Temple and Schur bounds for Fe₄ as a sulfide-bridged cubane

Site 1 is Fe³⁺ (s = 5/2); sites 2, 3, 4 are Fe²⁺ (s = 2). H = Σ J Sᵢ·Sⱼ over 6 bonds (model values, cm⁻¹):
J = 200 on 1–2, 1–3
J = 150 on 1–4
J = 60 on 2–3
J = 50 on 2–4, 3–4
Bound E(S), the lowest energy of total spin S, and find the ground state's spin.

Bounds are rounded outwards (lower ones down, upper ones up), and the squared elements w and the terms of Schur's sum are rounded up. Errors and differences come from the printed numbers.

With S(…) summing spins, H is H₀ = 60 S₂·S₃ + 50 S(2,3)·S₄ + 200 S₁·S(2,3,4) plus V = −50 S₁·S₄. If S(2,3) and S(2,3,4) have spins a and b, H₀ has Kambe's levels ε = 5 a(a+1) − 75 b(b+1) + 100 S(S+1) − 1385. Also −50 S₁·S₄ ≥ −50×(5/2)×2 = −250.

By Weyl, a sector's nth level is at least its nth ε − 250; ρ is this bound for n = 2. Its first Kambe state has ⟨H⟩ = η ≥ E, where each bond of V adds J × projection factors × the dot product of the groups it joins. V's squared elements w to other states follow from 6j symbols, and only nonzero ones are listed. Temple gives E ≥ η − Σw/(ρ − η) if η < ρ. The Schur complement gives E ≥ L if L < ρ and Σ w/(ε − 250 − L) ≤ η − L.

S = 7/2, 18 multiplets: (a, b) = (4, 6) at ε = −2860, (3, 5) at −2000, (4, 5) at −1960, (2, 4) at −1280, …
  η = −2860 − 50×(1/3)×(−35/2) = −7705/3, between −2568.334 and −2568.333, and ρ = −2250.
  To (4, 5) at −1960: w = 50²×455/198 < 5745
  Temple: E ≥ −2568.334 − 5745/318.333 ≥ −2586.39.
  Schur: L = −2583.71 works, as 5745/373.71 ≤ 15.373 ≤ 15.376.

S = 5/2, 18 multiplets: (a, b) = (3, 5) at ε = −2700, (4, 5) at −2660, (2, 4) at −1980, (3, 4) at −1950, …
  η = −2700 − 50×(2/5)×(−15) = −2400, and ρ = −2910.
  To (3, 4) at −1950: w = 50²×11/6 < 4584
  Temple fails, as η ≥ ρ.
  Schur: L = −2910.01 works, as 4584/710.01 ≤ 6.457 ≤ 510.01. Only L < ρ stops L from rising, although V doesn't couple the first state to the second.

S = 3/2, 15 multiplets: (a, b) = (2, 4) at ε = −2480, (3, 4) at −2450, (4, 4) at −2410, (1, 3) at −1900, …
  η = −2480 − 50×(1/2)×(−25/2) = −2167.5, and ρ = −2700.
  To (2, 3) at −1880: w = 50²×135/112 < 3014
  Temple fails, as η ≥ ρ.
  Schur: L = −2700.01 works, as 3014/570.01 ≤ 5.288 ≤ 532.51. Only L < ρ stops L from rising, although V doesn't couple the first state to the second.

S = 1/2, 9 multiplets: (a, b) = (1, 3) at ε = −2200, (2, 3) at −2180, (3, 3) at −2150, (4, 3) at −2110, …
  η = −2200 − 50×(2/3)×(−10) = −5600/3, between −1866.667 and −1866.666, and ρ = −2430.
  To (1, 2) at −1750: w = 50²×7/18 < 972.3
  Temple fails, as η ≥ ρ.
  Schur: L = −2430.01 works, as 972.3/430.01 ≤ 2.262 ≤ 563.343. Only L < ρ stops L from rising, although V doesn't couple the first state to the second.

Diagonalization certifies −2575.9309 ≤ E(7/2) ≤ −2575.9308. Errors from that upper end, relative to η − E ≈ −2568.333 + 2575.9308 = 7.5978, with Schur and Ritz keeping the lowest Kambe states exactly:
  Weyl: ≥ −3110 (7029%)
  Temple: ≥ −2586.39 (138%)
  1 to 2 states: ≥ −2583.71 (102%), ≤ −2568.333 (100%)
  3 to 5 states: ≥ −2575.965 (0.45%), ≤ −2575.80 (1.7%)
  9 states: ≥ −2575.9311 (<0.01%), ≤ −2575.9293 (0.020%)

For other spins Weyl gives E(9/2) ≥ −2210 from (4, 6), E(11/2) ≥ −1110 from (4, 6), E(13/2) ≥ 190 from (4, 6), and no less for the rest. That leaves S = 3/2, 5/2 and 7/2 open. With every sector diagonalized, E(7/2) ≤ −2575.9308 and any other spin has E ≥ −2474.077, so 7/2 is lowest, by at least 101.8538 cm⁻¹.